Free energy of the spin-½ Heisenberg ferromagnet in a field on the Cairo pentagonal lattice at T = 4

The infinite Cairo pentagonal lattice has sites A to F in each cell (x,y). The bonds are A–B, A–C, A–E(0,−1), B–C(1,0), B–D, B–F(0,−1), C–E, D–E, D–F, E–F(−1,0) and their translates, where a bare letter means cell 0. Each site has Pauli matrices σ = (X, Y, Z), and H is the sum of −σᵢ·σⱼ over bonds and −4 Zᵢ over sites. Bound f = −T ln tr e^(−H/T) per site.

Bounds are rounded outwards (lower ones down, upper ones up). Gaps and their scale Δ come from the printed numbers, and Δ is rounded up.

Cover the lattice with copies of a tile of N sites. The product of their Gibbs states gives Nf ≤ −T ln tr e^(−H_tile/T) + ⟨cut bonds⟩ (Gibbs–Bogoliubov). For a lower bound, put bonds related by H's symmetries in one class, and divide each coupling in the tile by the share of its class that the tiles keep. H is then the mean of that tiling's symmetric images, and as f is concave in H, Nf is at least the scaled tile's free energy.

The tile 1 = F(−1,0), 2 = A, 3 = B, 4 = C, 5 = D, 6 = E has these levels, with Sᶻ = ΣZᵢ/2.
total spin 0: 2 − 2√5, 0, 4, 2 + 2√5, 10
total spin 1: −2.723, −2.704, −2, 0.831, 1.665, 3.336, 4, 7.058, 8.536
total spin 2: −1 − √13, −1 − √5, −2, −1 + √5, −1 + √13
total spin 3: −6
These are without the field, which adds −8 Sᶻ.
With them unrounded, the trace is e^(15/2) + e^(11/2) + e^(5.15) + e^(4.81) + e^(9/2) + … ≈ 2689, and the cut bonds add −2.956, so f ≤ −5.7572. Scaling 2–3, 3–5, 1–6, 4–6, 5–6 by 8/5 and 2–4 by 2 makes the trace e^(17/2) + e^(13/2) + e^(5.93) + e^(5.39) + e^(4.79) + … ≈ 6661, so f ≥ −5.8694.

These are the bounds from the most compact tiles found, with times that leave out that search.
N | bonds kept | f ≥ | f ≤ | time
6 | 6 of 10 | −5.8694 | −5.7572 | 0.04 s
12 | 14 of 20 | −5.8554 | −5.7797 | 4 s

Now order the sites by y, then x, then letter. Give each a shield, a few earlier sites, and let h be its bonds to earlier sites plus its field. By strong subadditivity, f is at least the mean over sites of ⟨h⟩ − T[S(site and shield) − S(shield)]. Each term alone is at least −T ln λmax(R), where R is e^(−h/T) traced over the site.
A has the earlier neighbour E(0,−1), and R has eigenvalues 2.742, 3.857. Its shield then grows by F(0,−1), B(−1,0), F(−1,0).
B has the earlier neighbours A, F(0,−1), and R has eigenvalues 2.530, 3.086, 3.612, 4.867. Its shield then grows by F(−1,0), E(1,−1).
C has the earlier neighbours A, B(−1,0), and R has eigenvalues 2.530, 3.086, 3.612, 4.867. Its shield then grows by F(−1,0), B.
D has the earlier neighbour B, and R has eigenvalues 2.742, 3.857. Its shield then grows by F(−1,0), C, F(1,−1).
E has the earlier neighbours D, C, F(−1,0), and R has eigenvalues 2.438, 2.742 (×2), 3.506, 3.857 (×2), 4.747, 6.178. Its shield then grows by E(−1,0).
F has the earlier neighbour D, and R has eigenvalues 2.742, 3.857. Its shield then grows by E, B, F(1,−1).
So −(2/3) ln(3.857 × 4.867 × 4.867 × 3.857 × 6.178 × 3.857) gives f ≥ −6.03. The Markov entropy decomposition instead minimizes that mean over density matrices that agree wherever their images under H's symmetries overlap, with shields grown to k sites. Its gap to the best tiling's f ≤ −5.7797 is given relative to Δ = 3.06, the most that the best lower bound lets f lie below −T ln 2.
k | unknown averages | f ≥ | gap/Δ | time
1 | 38 | −5.8502 | 2.3% | 0.5 s
2 | 48 | −5.8316 | 1.7% | 0.4 s
3 | 150 | −5.8293 | 1.6% | 0.7 s
4 | 708 | −5.8285 | 1.6% | 3 s

These are some uncertified averages in the density matrices that attain those bounds.
average | k = 1 | k = 2 | k = 4
⟨XX⟩ on A, B | 0.051 | 0.038 | 0.034
⟨ZZ⟩ on A, B | 0.830 | 0.846 | 0.849
⟨XX⟩ on A, C | 0.052 | 0.041 | 0.038
⟨ZZ⟩ on A, C | 0.815 | 0.831 | 0.833
⟨Z⟩ on A | 0.897 | 0.907 | 0.909
⟨Z⟩ on B | 0.917 | 0.925 | 0.928
⟨ZZ⟩ on A, F(0,−1) | 0.813 | 0.826 | 0.827
⟨ZZ⟩ on E(0,−1), F(0,−1) | 0.828 | 0.841 | 0.844
⟨ZZ⟩ on D, F(−1,0) | 0.814 | 0.825 | 0.826

For comparison, the high-temperature series −T ln 2 − (21/2)T⁻¹ − 25T⁻² − (139/12)T⁻³ is no bound. It is set beside the bounds on f here.
T | k = 3 ≥ | tiles ≤ | series
16 | −11.843 | −11.798 | −11.847
8 | −7.172 | −7.101 | −7.271
4 | −5.830 | −5.779 | −7.141
2 | −5.673 | −5.665 | −14.334
1 | −5.667 | −5.666 | −47.776